Anticommuting sets for a compass model in a field on a star with six arms

Each site has a spin ½ with Pauli matrices X, Y, Z, and a string is a product of these. Enclose the lowest eigenvalue E₀ of
  (a) H = X₁X₂ + 2X₁X₃ + Y₁Y₄ + Z₁Z₅ + 2Y₁Y₆ + Z₁Z₇ − Z₁ − 2Z₂ − 2Z₃ − 2Z₄ − 2Z₅ − Z₆ − 2Z₇
  (b) H = −Y₁Y₂ − Z₁Z₃ − X₁X₄ − X₁X₅ − Y₁Y₆ − Z₁Z₇ − Y₁ − Y₂ − Y₃ − Y₄ − Y₅ − Y₆ − Y₇

Bounds are rounded outwards (lower ones down, upper ones up). Percentages come from the rounded numbers as printed.

(a) Giving each term its own lowest eigenvalue, E₀ ≥ −20. These terms anticommute:
  X₁X₂ with Y₁Y₄, Z₁Z₅, Y₁Y₆, Z₁Z₇, Z₁, Z₂
  X₁X₃ with Y₁Y₄, Z₁Z₅, Y₁Y₆, Z₁Z₇, Z₁, Z₃
  Y₁Y₄ with Z₁Z₅, Z₁Z₇, Z₁, Z₄
  Z₁Z₅ with Y₁Y₆
  Y₁Y₆ with Z₁Z₇, Z₁, Z₆
A sum Σ aP of mutually anticommuting strings squares to Σ a², so it is at least −√(Σ a²). Splitting the terms into such groups,
  X₁X₂ − 2Z₂ ≥ −√(1 + 4) = −√5
  2X₁X₃ + Z₁Z₅ + 2Y₁Y₆ ≥ −√(4 + 1 + 4) = −3
  −2Z₄ + Y₁Y₄ ≥ −√(4 + 1) = −√5
  −Z₁ − 2Z₃ − 2Z₅ − Z₆ − 2Z₇ + Z₁Z₇ ≥ −9 (term by term)
and E₀ ≥ −12 − 2√5 ≥ −16.4722.

Putting a = ⟨P⟩ gives Σ⟨P⟩² ≤ 1 on any such set. These inequalities can be added with weights, even where the sets overlap. The weighted sets
  2 × {X₁X₂, Z₂}
  2 × {X₁X₃, Z₃}
  2 × {Y₁Y₄, Z₄}
  2 × {Z₅}
  1 × {X₁X₃, Z₁Z₅, Y₁Y₆}
  1 × {X₁X₃, Y₁Y₆, Z₁}
  1 × {Y₁Y₆, Z₆}
  2 × {Z₇}
  1 × {X₁X₃, Y₁Y₆, Z₁Z₇}
add up to 2⟨X₁X₂⟩² + 5⟨X₁X₃⟩² + 2⟨Y₁Y₄⟩² + ⟨Z₁Z₅⟩² + 4⟨Y₁Y₆⟩² + ⟨Z₁Z₇⟩² + ⟨Z₁⟩² + 2⟨Z₂⟩² + 2⟨Z₃⟩² + 2⟨Z₄⟩² + 2⟨Z₅⟩² + ⟨Z₆⟩² + 2⟨Z₇⟩² ≤ 14. By Cauchy–Schwarz, with each squared coupling divided by its coefficient in that sum,
  ⟨H⟩² ≤ 14·(1/2 + 4/5 + 1/2 + 1 + 4/4 + 1 + 1 + 4/2 + 4/2 + 4/2 + 4/2 + 1 + 4/2) = 1176/5,
so E₀ ≥ −14√30/5 ≥ −15.3363.

For an upper bound, take these blocks side by side (unnormalized, with Z = 1 on ↑):
  |↑↑↓⟩ + |↑↓↑⟩ − 3|↓↑↑⟩ on sites 1, 3 and 6, with ⟨X₁⟩ = ⟨Y₁⟩ = 0, ⟨Z₁⟩ = −7/11, ⟨Z₃⟩ = ⟨Z₆⟩ = 9/11, ⟨X₁X₃⟩ = ⟨Y₁Y₆⟩ = −6/11
  |↑⟩ on site 2, with ⟨X₂⟩ = 0, ⟨Z₂⟩ = 1
  |↑⟩ on site 4, with ⟨Y₄⟩ = 0, ⟨Z₄⟩ = 1
  |↑⟩ on site 5, with ⟨Z₅⟩ = 1
  |↑⟩ on site 7, with ⟨Z₇⟩ = 1
A term's mean is the product of its parts' means in the blocks. This gives ⟨H⟩ = 2·(−6/11) − 7/11 + 2·(−6/11) − 7/11 + 7/11 − 2 − 2·(9/11) − 2 − 2 − 9/11 − 2 = −146/11 ≤ −13.2727.

Hence −15.3363 ≤ E₀ ≤ −13.2727, a gap of 16% of the trial energy's depth below the spectrum's mean (at 0). Numerically (uncertified) E₀ ≈ −13.6027, so the lower bound has 84% of the slack. In the numerical ground state the sets have Σ⟨P⟩² ≈ 0.99, 0.98, 0.99, 1.00, 0.92, 0.92, 0.94, 1.00, 0.92. Equality in the bound would need, among other things, ⟨Z₁⟩ ≈ 0.91, ⟨Z₁Z₅⟩ ≈ −0.91 and ⟨Z₁Z₇⟩ ≈ −0.91, where that state has −0.58, −0.58 and −0.58.

(b) Term by term, E₀ ≥ −13. These terms anticommute:
  Y₁Y₂ with Z₁Z₃, X₁X₄, X₁X₅, Z₁Z₇
  Z₁Z₃ with X₁X₄, X₁X₅, Y₁Y₆, Y₁, Y₃
  X₁X₄ with Y₁Y₆, Z₁Z₇, Y₁, Y₄
  X₁X₅ with Y₁Y₆, Z₁Z₇, Y₁, Y₅
  Y₁Y₆ with Z₁Z₇
  Z₁Z₇ with Y₁, Y₇
Grouping the terms,
  −Y₁Y₂ − Z₁Z₃ − X₁X₄ ≥ −√(1 + 1 + 1) = −√3
  −X₁X₅ − Y₁Y₆ − Z₁Z₇ ≥ −√(1 + 1 + 1) = −√3
  −Y₁ − Y₂ − Y₃ − Y₄ − Y₅ − Y₆ − Y₇ ≥ −7 (term by term)
and E₀ ≥ −7 − 2√3 ≥ −10.4642.

The weighted sets
  2 × {Y₂}
  2 × {Z₁Z₃, Y₃}
  1 × {Y₁Y₂, Z₁Z₃, X₁X₄}
  2 × {Z₁Z₃, X₁X₄, Y₁}
  2 × {X₁X₄, Y₄}
  2 × {X₁X₅, Y₅}
  2 × {Y₆}
  1 × {Y₁Y₂, X₁X₅, Z₁Z₇}
  2 × {X₁X₅, Y₁Y₆, Z₁Z₇}
  2 × {Z₁Z₇, Y₇}
add up to 2⟨Y₁Y₂⟩² + 5⟨Z₁Z₃⟩² + 5⟨X₁X₄⟩² + 5⟨X₁X₅⟩² + 2⟨Y₁Y₆⟩² + 5⟨Z₁Z₇⟩² + 2⟨Y₁⟩² + 2⟨Y₂⟩² + 2⟨Y₃⟩² + 2⟨Y₄⟩² + 2⟨Y₅⟩² + 2⟨Y₆⟩² + 2⟨Y₇⟩² ≤ 18. By Cauchy–Schwarz,
  ⟨H⟩² ≤ 18·(1/2 + 1/5 + 1/5 + 1/5 + 1/2 + 1/5 + 1/2 + 1/2 + 1/2 + 1/2 + 1/2 + 1/2 + 1/2) = 477/5,
so E₀ ≥ −9.7673.

For an upper bound, start from the state with Y₁ = Y₂ = Y₃ = Y₄ = Y₅ = Y₆ = Y₇ = 1. With c = cos θ and s = sin θ, U = exp(iθG/2) has U†PU = cP + i·sPG if P anticommutes with G. Apply U in turn for
  G = Z₁X₇, c₁ = 24/25, s₁ = −7/25
  G = Z₁X₃, c₂ = 24/25, s₂ = −7/25
  G = X₁Z₅, c₃ = 40/41, s₃ = 9/41
  G = X₁Z₄, c₄ = 40/41, s₄ = 9/41
Only products of the fixed strings have nonzero means in the starting state, so ⟨Y₁Y₂⟩ = ⟨Y₁Y₆⟩ = ⟨Y₁⟩ = c₁c₂c₃c₄ = 36864/42025, ⟨Z₁Z₃⟩ = −s₂c₃c₄ = 448/1681, ⟨X₁X₄⟩ = s₄ = 9/41, ⟨X₁X₅⟩ = s₃ = 9/41, ⟨Z₁Z₇⟩ = −s₁c₃c₄ = 448/1681, ⟨Y₂⟩ = ⟨Y₆⟩ = 1, ⟨Y₃⟩ = c₂ = 24/25, ⟨Y₄⟩ = c₄ = 40/41, ⟨Y₅⟩ = c₃ = 40/41, ⟨Y₇⟩ = c₁ = 24/25. This gives ⟨H⟩ = −36864/42025 − 448/1681 − 9/41 − 9/41 − 36864/42025 − 448/1681 − 36864/42025 − 1 − 24/25 − 40/41 − 40/41 − 1 − 24/25 ≤ −9.4748.

Hence −9.7673 ≤ E₀ ≤ −9.4748, a gap of 3.1% of the trial energy's depth below the spectrum's mean (at 0). Numerically E₀ ≈ −9.4978, so the lower bound has 92% of the slack. In the ground state the sets have Σ⟨P⟩² ≈ 1.00, 0.99, 0.90, 0.90, 0.99, 0.99, 1.00, 0.90, 0.90, 0.99. Equality in the bound would need, among other things, ⟨Z₁Z₃⟩ ≈ 0.37, ⟨X₁X₄⟩ ≈ 0.37 and ⟨X₁X₅⟩ ≈ 0.37, where that state has 0.25, 0.25 and 0.25.